Quantum bond vibrations in planar cyclooctatetraene, C₈H₈

In a Su–Schrieffer–Heeger model without Coulomb terms, 8 π electrons in all, each of spin ½, move on 8 carbon atoms, bonded along 1–2–3–4–5–6–7–8–1. The one-electron matrix h has −t on each of the 8 bonds, and each t is the coordinate of its own untruncated oscillator, with the potential (t − 1)²/κ and the quantum ω. In units of an unstrained bond's hopping, κ = 1 and ω = 0.05. Enclose the ground energy E, counted from the free oscillators' zero-point energy.

Bounds are rounded outwards (lower ones down, upper ones up), and both terms of a bond's energy are rounded so as to lower it. The tables' gaps come from the printed numbers.

At t = 1, det(x + h) = x²(x − 2)(x + 2)(x² − 2)². The occupied Hückel levels are −2.000, −1.414, −1.414, 0, which before rounding give −9.657. A Lewis structure that doubles 1–8, 2–3, 4–5, 6–7, at t = 2, gives E ≤ −4·3 = −12.

At any geometry the electrons' energy is at least −tr|X|, with X = h − μ, and tr|X| ≤ tr(A + XA⁻¹X)/2 for every matrix A > 0. That is quadratic in the t's, so H lies above a set of softened harmonic oscillators. For μ = 0 and a diagonal A, each atom adds −A/2. A bond gains −ct², with c the mean of 1/A on its two atoms, and its ground energy is −c/(1 − κc) + (ω/2)(√(1 − κc) − 1).
A = 2.4, as in McClelland's bound, gives E ≥ −8·1.2 − 8(0.7143 + 0.006) = −15.3624.

From above, relaxing the bonds to t = 1 + κp, with p the bond order, moves the levels to −3.19, −2.30, −2.30, −0.64, at an elastic cost of 3.664. From the unrounded levels, that determinant gives E ≤ −13.211, and mixing in states with one phonon and one electron–hole pair gives E ≤ −13.225 (20 ms). The unrounded levels' HOMO–LUMO gap goes from 0 to 1.277. The tables give upper minus lower bound relative to the upper bound's gain over Hückel, here 3.568. The choice A = |X|, with μ at the Fermi level, makes the inequality exact at one geometry. At the relaxed one its diagonal is 2.11, 2.11, 2.11, 2.11, 2.11, 2.11, 2.11, 2.11. The first row is worked above, and the last bound is a separate certificate with a full matrix A.
A | E ≥ | gap
a number | −15.3624 | 60%
|X| with every t ≈ 1.60 | no bound: A is singular | undefined
|X| at the relaxed geometry | no bound: the oscillators are unstable | undefined
optimized (0.3 s) | −13.312 | 2.4%

The optimized A leaves frequencies of 0.02, 0.30, 0.30, 0.56, 0.56, 0.73, 0.73, 0.79 times ω. Against the determinant it loses 0.101, 0.27% of that in the potential's minimum and 99.73% in zero-point energy, while the phonon admixture gains 0.014. Uncertified:
bonds | relaxed t | mean t in the lower bound
1–2, 3–4, 5–6, 7–8 | 1.92 | 1.60
1–8, 2–3, 4–5, 6–7 | 1.28 | 1.60

one change | range of relaxed t | E ≥, relaxed A | E ≥, optimized A | E ≤ | gap
ω = 0.03 | as above | unstable | −13.272 | −13.219 | 1.5%
ω = 0.3 | as above | unstable | −13.796 | −13.290 | 14%
ω = 0.5 | as above | unstable | −14.143 | −13.335 | 22%
ω = 1 | as above | unstable | −14.884 | −13.429 | 39%
κ = 0.1 | 1.03 to 1.09 | unstable | −10.067 | −10.002 | 19%
κ = 0.2 | 1.07 to 1.17 | unstable | −10.425 | −10.351 | 11%
κ = 0.3 | 1.10 to 1.26 | unstable | −10.779 | −10.702 | 7.4%
κ = 1.2 | 1.32 to 2.11 | unstable | −14.051 | −13.962 | 2.1%
κ = 1.5 | 1.37 to 2.40 | unstable | −15.171 | −15.079 | 1.7%